The one-dimensional soft-Coulomb model of [He–He–H–He]³⁺

Four electrons on a continuous line repel by w(r) = 1/√(r² + 0.25), in atomic units. Fixed nuclei of charges 2, 2, 1 and 2 at x = −3, −1.5, 0.5 and 3 attract each with v(x) = −2/√((x + 3)² + 0.25) − 2/√((x + 1.5)² + 0.25) − 1/√((x − 0.5)² + 0.25) − 2/√((x − 3)² + 0.25). E is the lowest singlet, and E′ the lowest triplet. Nuclear repulsion is not included.

Bounds, including those on v, orbital energies and Onsager's cost, are rounded outwards (lower ones down, upper ones up). Gaps and the percentage recovered come from the printed numbers.

Cutting the line at ±8 with Neumann conditions can only lower E, and v ≥ −1.004 outside. With one, two, three or four electrons out there, their repulsion dropped and the rest bounded as below, the energy is at least −12.837 − 1.004 = −13.841, −9.350 − 2 × 1.004 = −11.358, −5.232 − 3 × 1.004 = −8.244 or −4 × 1.004 = −4.016. So a lower bound for |x| < 8 holds on the whole line, up to −13.841.

At the nuclei, v(−3) = −4 − 2/√2.5 − 1/√12.5 − 2/√36.25 = −5.880, v(−1.5) = −2/√2.5 − 4 − 1/√4.25 − 2/√20.5 = −6.192, v(0.5) = −2/√12.5 − 2/√4.25 − 2 − 2/√6.5 = −4.320 and v(3) = −2/√36.25 − 2/√20.5 − 1/√6.5 − 4 = −5.166. Inside the cuts, orbitals 1 to 6 have energies of at least −5.232, −4.274, −3.916, −3.488, −2.687, −2.193. Dropping w gives E ≥ −2 × 5.232 − 2 × 4.274 = −19.012.

Onsager: w is positive definite, so the four electrons with countercharges 0.9, 1, 0.5 and 0.9 at −3, −1.5, 0.5 and 3 have energy ≥ 0, self-terms included. In place of their repulsion, v becomes −1.1/√((x + 3)² + 0.25) − 1/√((x + 1.5)² + 0.25) − 0.5/√((x − 0.5)² + 0.25) − 1.1/√((x − 3)² + 0.25), at a cost of ½(4 + 0.9² + 1² + 0.5² + 0.9²)w(0) + 0.9w(1.5) + 0.5w(2) + 0.45w(2.5) + 0.45w(3.5) + 0.9w(4.5) + 0.81w(6) ≤ 8.319. The new levels inside the cuts give E ≥ −2 × 2.634 − 2 × 2.022 − 8.319 = −17.631, recovering 38% of w's effect (about 3.66).

A preliminary trial state gives E ≤ −15.34. Bazley's inequality w ≥ P[P(w + c)⁻¹P]⁻¹P − c holds for any projection P and shift c > 0. If P keeps the orbital products with energy under the cutoff −15.34 + 6c, all others stay at or above −15.34, and a finite matrix gives the bound. Projected singly, the pairs in the orbitals (1,1,2,2), even or odd under exchange, would trade means for harmonic means:
pair | number | ⟨w⟩ | 1/⟨1/(w + 0.2)⟩ − 0.2
(1,1) even | 1 | 1.220 | 1.035
(1,2) odd | 3 | 0.974 − 0.287 ≈ 0.687 | 0.610
(1,2) even | 1 | 0.974 + 0.287 ≈ 1.261 | 1.058
(2,2) even | 1 | 0.956 | 0.699
First order is about −19.012 + 1.220 + 3 × 0.687 + 1.261 + 0.956 ≈ −13.514. The cutoff −14.14 keeps 108 singlets and gives −15.402. The best trial state's main configurations in the first eight orbitals have these uncertified weights.
orbitals | energy | in that matrix's lowest state | in the best trial state
(1,1,2,3) | −2 × 5.232 − 4.274 − 3.916 = −18.654 | 0.7412 | 0.7074
(1,1,3,3) | −2 × 5.232 − 2 × 3.916 = −18.296 | 0.0893 | 0.0986
(1,1,3,4) | −2 × 5.232 − 3.916 − 3.488 = −17.868 | 0.0543 | 0.0651
(1,2,3,4) | −5.232 − 4.274 − 3.916 − 3.488 = −16.910 | 0.0319 | 0.0363
(1,1,2,4) | −2 × 5.232 − 4.274 − 3.488 = −18.226 | 0.0179 | 0.0167
(1,1,4,4) | −2 × 5.232 − 2 × 3.488 = −17.440 | 0.0091 | 0.0107
(1,1,3,6) | −2 × 5.232 − 3.916 − 2.193 = −16.573 | 0.0096 | 0.0105
all others | – | 0.0467 | 0.0547

Rayleigh–Ritz with walls at ±8 gives upper bounds, and gaps are relative to w's effect, 3.66.
c | cutoff | Neumann states | lower | upper | gap | time
0.2 | −14.14 | 108 | −15.402 | −15.345 | 1.6% | 60 ms
0.5 | −12.34 | 317 | −15.376 | −15.351 | 0.68% | 0.11 s
1 | −9.34 | 1214 | −15.3631 | −15.3547 | 0.23% | 0.77 s
With fewer states, Neumann cuts at ±4 give −15.700 inside but only −16.144 outside, and walls there give −15.016. Neumann cuts at ±6 give −15.377 inside and −14.310 outside, and walls there give −15.351. Altogether −15.3631 ≤ E ≤ −15.3547.

The same method encloses the other state.
state | bound without w (inside the cuts) | main orbitals and weight | lower | upper | minus E
lowest triplet | −18.654 | (1,1,2,3), 77% | −15.3405 | −15.3317 | [0.0142, 0.0314]

Moving the four nuclei gives:
spacings | nuclear repulsion | that plus E | E′ − E (≥ 0 by Lieb–Mattis)
0.5, 1, 1.5 | 12.8597 | [−7.555, −7.537] | [0.456, 0.492]
1, 1.5, 2 | 8.6120 | [−8.827, −8.806] | [0.106, 0.150]
1.5, 2, 2.5 | 6.39793 | [−8.9652, −8.9567] | [0.0142, 0.0314]
2, 2.5, 3 | 5.0805 | [−8.966, −8.941] | [0, 0.026]
3, 3.5, 4 | 3.5965 | [−9.017, −8.971] | [0, 0.047]